A one-dimensional cluster ABC with contact forces

The real line holds one particle A of mass 2, one particle B of mass 1 and one particle C of mass 4. H = Σpᵢ²/2mᵢ + Σgᵢⱼδ(xᵢ − xⱼ) over three pairs (ħ = 1), where g(AB) = −1, g(AC) = −2 and g(BC) = −2. Is ABC stable, and where is the bottom E of its spectrum?

Decimal bounds, including those on the margin of stability, are rounded outwards (lower ones down, upper ones up). Percentages come from the printed bounds.

A pair of reduced mass μ has the cusp exp(−κ|x|), with κ = −μg: κ(AB) = 1 × 2/3 = 2/3, κ(AC) = 2 × 4/3 = 8/3 and κ(BC) = 2 × 4/5 = 8/5. So AB is bound at −½ × 2/3 × 1 = −1/3, AC is bound at −½ × 8/3 × 2 = −8/3 and BC is bound at −½ × 8/5 × 2 = −8/5.

Hall–Post: the internal kinetic energy is the sum of the pairs' relative ones with weights (mᵢ + mⱼ)/7, and each weight divides that pair's energy. That gives E ≥ −(1/3)/(3/7) − (8/3)/(6/7) − (8/5)/(5/7) = −1379/225 ≥ −6.12889.

Barta: E is at least the least Hψ/ψ of any positive ψ. The product ψ of the three cusps cancels every δ, and decays in each gap at the rate a = Σκ of the pairs spanning it. With vᵢ = −∂ᵢ ln ψ/mᵢ, the three orderings up to reflection have
ordering | a | v | Hψ/ψ = −Σ½mv² | probability
ABC | 10/3, 64/15 | −5/3, −14/15, 16/15 | −25/9 − 98/225 − 512/225 = −247/45 | 17/74
ACB | 10/3, 34/15 | −5/3, 4/15, 34/15 | −25/9 − 32/225 − 578/225 = −247/45 | 16/37
BAC | 34/15, 64/15 | −34/15, −1, 16/15 | −578/225 − 1 − 512/225 = −263/45 | 25/74
The least value, in BAC, proves E ≥ −263/45 ≥ −5.84445. The probabilities go as 1/Πa, and averaging gives E ≤ −3113/555 ≤ −5.60900.

The v need not be a gradient. Squaring ∂ᵢ + mᵢvᵢ proves E ≥ −max Σ½mv² whenever the separation speeds of two neighbours, before and after their exchange, add up to at least −2g: 2 for AB, 4 for AC and 4 for BC. The optimum rounds to this, with v reversed and negated in mirror images.
ordering | v | Σ½mv²
ABC | −1.69, −0.92, 1.08 | 5.6121
ACB | −1.69, 0.28, 2.28 | 5.6121
BAC | −2.21, −0.98, 1.05 | 5.60745
In ACB, for instance, AC has 1.97 + 2.03 = 4 with CAB and CB has 2 + 2 = 4 with ABC. Hence E ≥ −5.6121.

For an upper bound, let the rate in a gap depend freely on the two groups that it separates: a = 3.4 for A–BC, 2.3 for B–AC and 4.3 for C–AB.
ordering | probability | v | Σ½mv² | contacts Σga
ABC | 0.2300 | −1.7, −0.9, 1.075 | 5.606 | −3.4 − 8.6 = −12
ACB | 0.4300 | −1.7, 0.275, 2.3 | 5.686 | −6.8 − 4.6 = −11.4
BAC | 0.3400 | −2.3, −1, 1.075 | 5.956 | −2.3 − 8.6 = −10.9
The unrounded entries give E ≤ −5.60835, and sums of 3, 8 and 24 such functions give −5.60962, −5.60980 and −5.60987 (0.34 s).

Against E ≤ −5.60987, relative gaps are 9.3% for Hall–Post, 4.2% for Barta and 0.010% for the unrounded v, whose bound is −5.61045 (6 ms). Uncertified, the optimum's multipliers (and the trial state) give probability 0.428 (0.429) to ACB, 0.346 (0.343) to BAC and 0.226 (0.228) to ABC, while ⟨δ⟩ is 1.53 (1.53) for AB, 2.90 (2.90) for AC and 1.95 (1.95) for BC.

Thresholds are −8/3 for B + AC, −8/5 for A + BC and −1/3 for C + AB. So ABC is stable, by at least 2.94320 and at most 2.94379, against B + AC.